Boundary terms in a cluster bound for the spinless t–V model on a chain with four-rings, hexagons and four sites per cell at n = 1/2

Spinless fermions move on an infinite one-dimensional lattice with sites A, B, C and D in each cell. Each cell's bonds, with the far end's cell offset in brackets, are of three types:
  α: A–C, A–D
  β: B–C, D–B(1)
  γ: A–D(1), C–A(1)
Coordination numbers are 4 for A, 2 for B, and 3 for C and D.

  H = Σ_bonds [−t T_ij + V q_i q_j],

with T_ij = c†_i c_j + h.c. and q_i = n_i − ½. Here t = 1 and V = 1.5. There are n = 1/2 fermions per site, or 2 per cell, and e is the ground-state energy per site.

Take the cluster A0 B0 C0 D0 A1 B1 C1 D1, with sites numbered 1 to 8 in that order. Sites are named by position, so B1 is site B of cell 1. Which equalities between the means of equivalent operators raise its lower bound on e most, once the weights of H's own terms are optimized?

Bounds are rounded outwards (lower ones down, upper ones up), and a tiny safety margin can shift even round values. Gaps and percentages come from the printed numbers.

Averaging a ground state over the lattice's symmetries keeps its energy and gives equivalent terms equal means. The equivalent sites are C ~ D. So if a cluster operator h has the same total coefficient, for each type of term, as one cell of H, then 4e = ⟨h⟩, which is at least the lowest level λ of h over all sectors of particle number. Particle–hole symmetry makes a chemical potential unnecessary. A cluster's means refer to the lowest state of h, or to a mixture if there are several. The cluster has the bonds α 13 14 57 58, β 23 46 67, γ 18 35. Equal weights give
  h = −0.5(T_13 + T_14 + T_57 + T_58) − (2/3)(T_23 + T_46 + T_67) − (T_18 + T_35) + 0.75(q_1 q_3 + q_1 q_4 + q_5 q_7 + q_5 q_8) + (q_2 q_3 + q_4 q_6 + q_6 q_7) + 1.5(q_1 q_8 + q_3 q_5),
and e ≥ −1.18203. The largest sector has 70 states. Some of the means that should agree are (uncertified)
  T_13 0.102, T_14 0.374, T_57 0.595, T_58 0.262;
  q_1 q_3 −0.045, q_1 q_4 −0.083, q_5 q_7 −0.136, q_5 q_8 −0.070;
  T_23 0.751, T_46 0.742, T_67 0.587;
  q_2 q_3 −0.181, q_4 q_6 −0.173, q_6 q_7 −0.132;
  T_18 0.851, T_35 0.573;
  q_1 q_8 −0.209, q_3 q_5 −0.135.
The optimized weights round to
  h = −1.61 T_13 − 0.39 T_58 − 1.92 T_23 − 0.03 T_46 − 0.05 T_67 − 0.36 T_18 − 1.64 T_35 + 2.98 q_1 q_3 + 0.17 q_1 q_4 + 0.22 q_5 q_7 − 0.37 q_5 q_8 + 3.07 q_2 q_3 − 0.02 q_4 q_6 − 0.05 q_6 q_7 − 0.22 q_1 q_8 + 3.22 q_3 q_5.
With 0, 1, 2, … fermions the lowest levels are about 2.25, −4.21, −4.30, −4.371, −4.373, −4.371, −4.30, −4.21, 2.25. The proved minimum gives e ≥ −4.37294/4 ≥ −1.09324. A separate certificate, not shown, has less rounded coefficients, and its own minimum over all particle numbers gives −1.09219.

Upper bounds come from trial states. Uncorrelated sites, filled at random, have energy 0. A Hartree–Fock state with about equal densities on equivalent sites gives e ≤ −0.94399. Matrix-product states of bond dimension 16, 40 and 100 give e ≤ −0.95107, −0.95319 and −0.95328. A gap is the distance from a lower bound to −0.95328, relative to the energy 0.95328 gained over the uncorrelated sites.

If operators F and G are equivalent in the lattice, a multiple of F − G may be added to h, and the best one forces ⟨F⟩ = ⟨G⟩. For the five types of operator whose means disagree most, among simple ones on up to three orbitals, imposing just the most violated relation gives
  T_36 − T_68, with mean 0.138: e ≥ −1.09197;
  q_3 q_6 − q_2 q_4, with mean 0.040: e ≥ −1.08904;
  q_6 T_48 − q_6 T_37, with mean 0.039: e ≥ −1.09199;
  q_6 T_78 − q_6 T_34, with mean 0.038: e ≥ −1.09199;
  q_8 T_16 − q_3 T_56, with mean 0.031: e ≥ −1.09200.
Each step below makes such trials and keeps the best, reoptimizing all coefficients. An arrow is a translation, and ~ another symmetry.
step | F | G | their sites | ⟨F⟩, ⟨G⟩ before | both after | lower bound | its rise as a share of the starting gap
1 | q_3 q_6 | q_2 q_4 | C0 B1 ~ B0 D0 | −0.029, −0.069 | −0.032 | −1.08904 | 2.3%
2 | q_8 T_16 | q_3 T_56 | D1 A0 B1 ~ C0 A1 B1 | 0.032, −0.004 | 0.008 | −1.08828 | 0.5%
3 | q_4 T_16 | q_3 T_12 | D0 A0 B1 ~ C0 A0 B0 | −0.098, −0.122 | −0.120 | −1.08719 | 0.8%
4 | q_4 T_38 | q_7 T_38 | D0 C0 D1 ~ C1 C0 D1 | 0.014, −0.007 | 0.006 | −1.08628 | 0.7%
5 | q_6 T_78 | q_2 T_34 | B1 C1 D1 → B0 C0 D0 | 0.016, −0.006 | −0.002 | −1.08587 | 0.3%
6 | q_6 T_12 | q_2 T_16 | B1 A0 B0 ~ B0 A0 B1 | 0.013, −0.010 | −0.002 | −1.08500 | 0.6%
7 | T_45 | T_17 | D0 A1 ~ A0 C1 | −0.371, −0.425 | −0.408 | −1.08410 | 0.6%
8 | T_24 | T_36 | B0 D0 ~ C0 B1 | 0.017, −0.015 | −0.003 | −1.08392 | 0.1%
9 | q_6 T_48 | q_6 T_37 | B1 D0 D1 ~ B1 C0 C1 | 0.020, −0.0005 | 0.003 | −1.08342 | 0.4%
10 | q_1 q_2 | q_5 q_6 | A0 B0 → A1 B1 | 0.061, 0.054 | 0.057 | −1.08293 | 0.4%
11 | q_8 T_37 | q_3 T_48 | D1 C0 C1 ~ C0 D0 D1 | 0.002, −0.001 | −0.0001 | −1.08287 | 0.04%

At step 3 the largest mismatch, 0.048 between T_68 and T_36, would have gained 0.00023, against 0.00109 for the one kept.

Optimizing the weights of H's terms imposes 12 relations and gives −1.09219. Whole families add to that:
family | more relations | lower bound | share of that gap closed
+ q_i q_j | 7 | −1.08515 | 5.1%
+ q_k T_ij | 26 | −1.08941 | 2.0%
+ T_ij | 3 | −1.09195 | 0.2%
+ the families on up to two orbitals together | 10 | −1.08406 | 5.9%
+ the families on up to three orbitals together | 36 | −1.08282 | 6.7%
The single families' largest mismatches at the optimized weights are q_3 q_6 −0.029 against q_2 q_4 −0.069; q_6 T_48 0.038 against q_6 T_37 −0.001; T_36 0.004 against T_68 −0.134.
The last row took 2 s from a warm start, and the eleven chosen relations reach 99.5% of its gain over their starting point.

The gap 0.12954 of the best bound splits among the terms of H by the difference of their uncertified means:
term | coefficient per site | mean in the bound | in the best trial state | part of the gap
T_ij on α bonds | −0.5 | 0.4660 | 0.3965 | 0.035
q_i q_j on α bonds | 0.75 | −0.1072 | −0.1331 | −0.019
T_ij on β bonds | −0.5 | 0.6751 | 0.5663 | 0.054
q_i q_j on β bonds | 0.75 | −0.1577 | −0.1606 | −0.002
T_ij on γ bonds | −0.5 | 0.4662 | 0.3237 | 0.071
q_i q_j on γ bonds | 0.75 | −0.1073 | −0.1196 | −0.009

Result: −1.08282 ≤ e ≤ −0.95328, a gap of 14%. The lower bound comes from adding the families on up to three orbitals together, by a separate certificate that is not shown.